Slowest relaxation of exchange of single quanta between equally spaced levels

N particles react by
A + C ⇌ 2B, k = 27 forward, 6 back
A + D ⇌ B + C, k = 2 forward, 1 back
A + E ⇌ B + D, k = 18 forward, 4 back
A + F ⇌ B + E, k = 6 forward, 3 back
B + D ⇌ 2C, k = 4 forward, 9 back
B + E ⇌ C + D, k = 1 forward, 1 back
B + F ⇌ C + E, k = 12 forward, 27 back
C + E ⇌ 2D, k = 27 forward, 12 back
C + F ⇌ D + E, k = 3 forward, 3 back
D + F ⇌ 2E, k = 8 forward, 18 back
at rates k·nn′/N, or k·n(n − 1)/N for like reactants. Bound the master equation's least nonzero decay rate Δ, over all compositions, as N → ∞.

All bounds are rounded outwards (lower ones down, upper ones up). The percentage width comes from the printed bounds.

Write dp/dt = −Hp/N. Detailed balance holds at A:B:C:D:E:F = 1:3:2:3:2:3, so H is similar to a sum of positive terms hᵢⱼ, one for each pair of particles. It conserves n(B) + 2n(C) + 3n(D) + 4n(E) + 5n(F). Two particles: H = [[27,−12], [−27,12]] on AC,BB; H = [[2,−1], [−2,1]] on AD,BC; H = [[18,−4,0], [−18,8,−18], [0,−4,18]] on AE,BD,CC; H = [[6,−3,0], [−6,4,−1], [0,−1,1]] on AF,BE,CD; H = [[12,−27,0], [−12,54,−24], [0,−27,24]] on BF,CE,DD; H = [[3,−3], [−3,3]] on CF,DE; H = [[8,−36], [−8,36]] on DF,EE; and H = 0 on any other pair. So a pair term has norm at most 72.659.

Upper bounds. The fractions obey a′ = −27ac − 2ad − 18ae − 6af + 6b² + bc + 4bd + 3be, b′ = 54ac + 2ad + 18ae + 6af − 12b² − bc − 8bd − 4be − 12bf + 9c² + cd + 27ce, c′ = −27ac + 2ad + 6b² − bc + 8bd + be + 12bf − 18c² − cd − 54ce − 3cf + 12d² + 3de, d′ = −2ad + 18ae + bc − 8bd + be + 9c² − cd + 54ce + 3cf − 24d² − 3de − 8df + 18e², e′ = −18ae + 6af + 4bd − 4be + 12bf + cd − 54ce + 3cf + 12d² − 3de + 16df − 36e², f′ = −6af + 3be − 12bf + 27ce − 3cf + 3de − 8df + 18e². Near an equilibrium, linear observables are eigenfunctions up to an error of order 1/√N, so each nonzero eigenvalue x of the linearized dynamics is at least Δ. Among the species present, its matrix is minus the Jacobian. For absent species it is instead minus the rate matrix of one such particle in that background, which counts as lost when a reaction leaves two of them. A search for equilibria with low x gave these examples. By composition A:B:C:D:E:F,
1:0:0:0:0:0 has [[0,0,0,0,0,0], [0,0,0,0,0,0], [0,0,27,0,0,0], [0,0,0,2,0,0], [0,0,0,0,18,0], [0,0,0,0,0,6]], x²(x − 2)(x − 6)(x − 18)(x − 27) = 0, so Δ ≤ 2.
0:0:0:0:0:1 has [[6,0,0,0,0,0], [0,12,0,0,0,0], [0,0,3,0,0,0], [0,0,0,8,0,0], [0,0,0,0,0,0], [0,0,0,0,0,0]], x²(x − 3)(x − 6)(x − 8)(x − 12) = 0, so Δ ≤ 3.
1024:768:128:48:8:3 has [[3714,−9560,26880,−1024,16128,6144], [−7170,19012,−57096,3968,−18816,3072], [3360,−9516,33513,−9240,6000,−8832], [−48,248,−3465,10672,−26256,0], [126,−196,375,−4376,29136,−16512], [18,12,−207,0,−6192,16128]]/1979, so Δ ≤ 3.059.
1:3:2:3:2:3 has [[114,−56,24,−10,9,6], [−168,142,−144,20,−60,30], [48,−96,222,−102,96,−30], [−30,20,−153,202,−192,18], [18,−40,96,−128,291,−96], [18,30,−45,18,−144,72]]/14, so Δ ≤ 6.879.
1:6:8:24:32:96 has [[1416,−272,21,−22,0,6], [−1632,1624,−1080,38,−210,66], [168,−1440,2361,−714,354,−48], [−528,152,−2142,2074,−1536,168], [0,−1120,1416,−2048,2850,−486], [576,1056,−576,672,−1458,294]]/167, so Δ ≤ 6.272.

Lower bounds. H² sums products of pair terms that coincide (≥ 0), share one particle (T) or are disjoint (R ≥ 0). If T + tR ≥ κH for n particles and some fixed t, averaging over the n-subsets of N particles gives T + tR(n − 3)/(N − 3) ≥ κH(N − 2)/(n − 2). For large N the left side is at most H², so Δ ≥ κ/(n − 2). For n = 3, κ is the least generalized eigenvalue away from the zero mode. On the worst classes of connected states on which H acts:
AAE,ABD,ACC,BBC: H = [[36,−4,0,0], [−36,10,−18,−2], [0,−4,72,−12], [0,−2,−54,14]], T = [[648,−80,0,8], [−720,106,−900,174], [0,−200,3402,−556], [72,174,−2502,374]], 10κ³ − 583κ² + 3923κ + 60894 = 0, κ = −7.105
ABF,ACE,ADD,BBE,BCD,CCC: H = [[18,−27,0,−6,0,0], [−12,99,−24,−12,−4,0], [0,−27,28,0,−1,0], [−6,−27,0,20,−1,0], [0,−18,−4,−2,10,−54], [0,0,0,0,−4,54]], T = [[162,−1215,0,156,111,0], [−540,5832,−1160,−880,−296,0], [0,−1305,200,326,73,54], [156,−1980,652,224,83,54], [222,−1332,292,166,181,−2052], [0,0,16,8,−152,1944]], κ = −13.15
ACF,ADE,BBF,BCE,BDD,CCD: H = [[36,−3,−12,−3,0,0], [−3,23,0,−1,−8,0], [−27,0,36,−27,0,0], [−6,−2,−24,59,−24,−2], [0,−18,0,−27,40,−18], [0,0,0,−1,−8,20]], T = [[522,−153,−324,72,96,0], [−153,264,60,146,−272,74], [−729,135,864,−702,0,54], [144,292,−624,873,−472,284], [216,−612,0,−531,896,−558], [0,74,24,142,−248,146]], κ = −5.236
AFF,BEF,CDF,CEE,DDE: H = [[12,−3,0,0,0], [−12,16,−1,−54,0], [0,−1,12,−36,−6], [0,−12,−8,144,−24], [0,0,−3,−54,30]], T = [[72,−54,0,162,0], [−216,438,409,−5040,654], [0,409,79,−3654,648], [144,−1120,−812,13608,−2256], [0,327,324,−5076,954]], 46κ⁴ − 4200κ³ − 24047κ² + 876675κ − 2518479 = 0, κ = −16.96
That proves nothing.
For n = 4, t = 1, κ is the least generalized eigenvalue away from the zero mode. On the worst classes of connected states on which H acts:
AAAE,AABD,AACC,ABBC,BBBB: H = [[54,−4,0,0,0], [−54,12,−18,−2,0], [0,−4,126,−12,0], [0,−4,−108,41,−72], [0,0,0,−27,72]], T + R = [[1944,−160,0,8,0], [−2160,220,−1800,116,144], [0,−400,12636,−1528,864], [216,232,−13752,3402,−5328], [0,108,2916,−1998,4320]], κ = −3.606
AAAF,AABE,AACD,ABBD,ABCC,BBBC: H = [[18,−3,0,0,0,0], [−18,40,−1,−8,0,0], [0,−1,59,−12,−2,0], [0,−36,−54,30,−18,−3], [0,0,−4,−8,74,−36], [0,0,0,−2,−54,39]], T + R = [[216,−144,0,24,0,0], [−864,1116,338,−340,74,24], [0,338,2018,−576,−44,108], [648,−1530,−2592,1096,−1134,450], [0,148,−88,−504,5064,−2640], [0,72,324,300,−3960,2058]], κ = −2.176
the 8 states connected to AABF: κ = −9.379
the 9 states connected to AACF: κ = −3.348
the 11 states connected to ABFF: κ = −4.632
the 9 states connected to ADFF: κ = −1.586
AFFF,BEFF,CDFF,CEEF,DDEF,DEEE: H = [[18,−3,0,0,0,0], [−18,28,−1,−54,0,0], [0,−1,23,−36,−6,0], [0,−24,−16,147,−24,−9], [0,0,−6,−54,46,−108], [0,0,0,−3,−16,117]], T + R = [[216,−108,0,162,0,0], [−648,1164,818,−5850,654,486], [0,818,400,−4158,486,972], [432,−2600,−1848,15426,−2520,270], [0,654,486,−5670,3212,−12366], [0,72,144,90,−1832,10638]], κ = −8.593
That proves nothing.

Lower bounds on Δ as n grows. Knabe's version uses only the n-particle gap ε and the pair term's norm, and the other columns are κ/(n − 2):
n | largest matrix | gap ε of H ≥ | Knabe (ε − 72.659)/(n − 2) | t = 0 | t = 1 | t = 100 | seconds
3 | 6 | 4.538 | none | fails (≈ −17) | fails (≈ −17) | fails (≈ −17) | 0.08
4 | 12 | 6.354 | none | fails (≈ −5.7) | fails (≈ −4.7) | fails (≈ −0.92) | 0.1
5 | 20 | 8.255 | none | fails (≈ −2.5) | fails (≈ −1.3) | 0.222 | 0.1
7 | 49 | 12.15 | none | 0.192 | 0.795 | 1.25 | 0.4
10 | 141 | 18.07 | none | 1.17 | 1.45 | 1.74 | 1

So 1.74 ≤ Δ ≤ 2, a width of 13% of the upper bound. A worst state (uncertified) at n = 10, t = 100 has mean composition 61:29:2:7:1:<1%, against 100:0:0:0:0:0% for the best equilibrium above.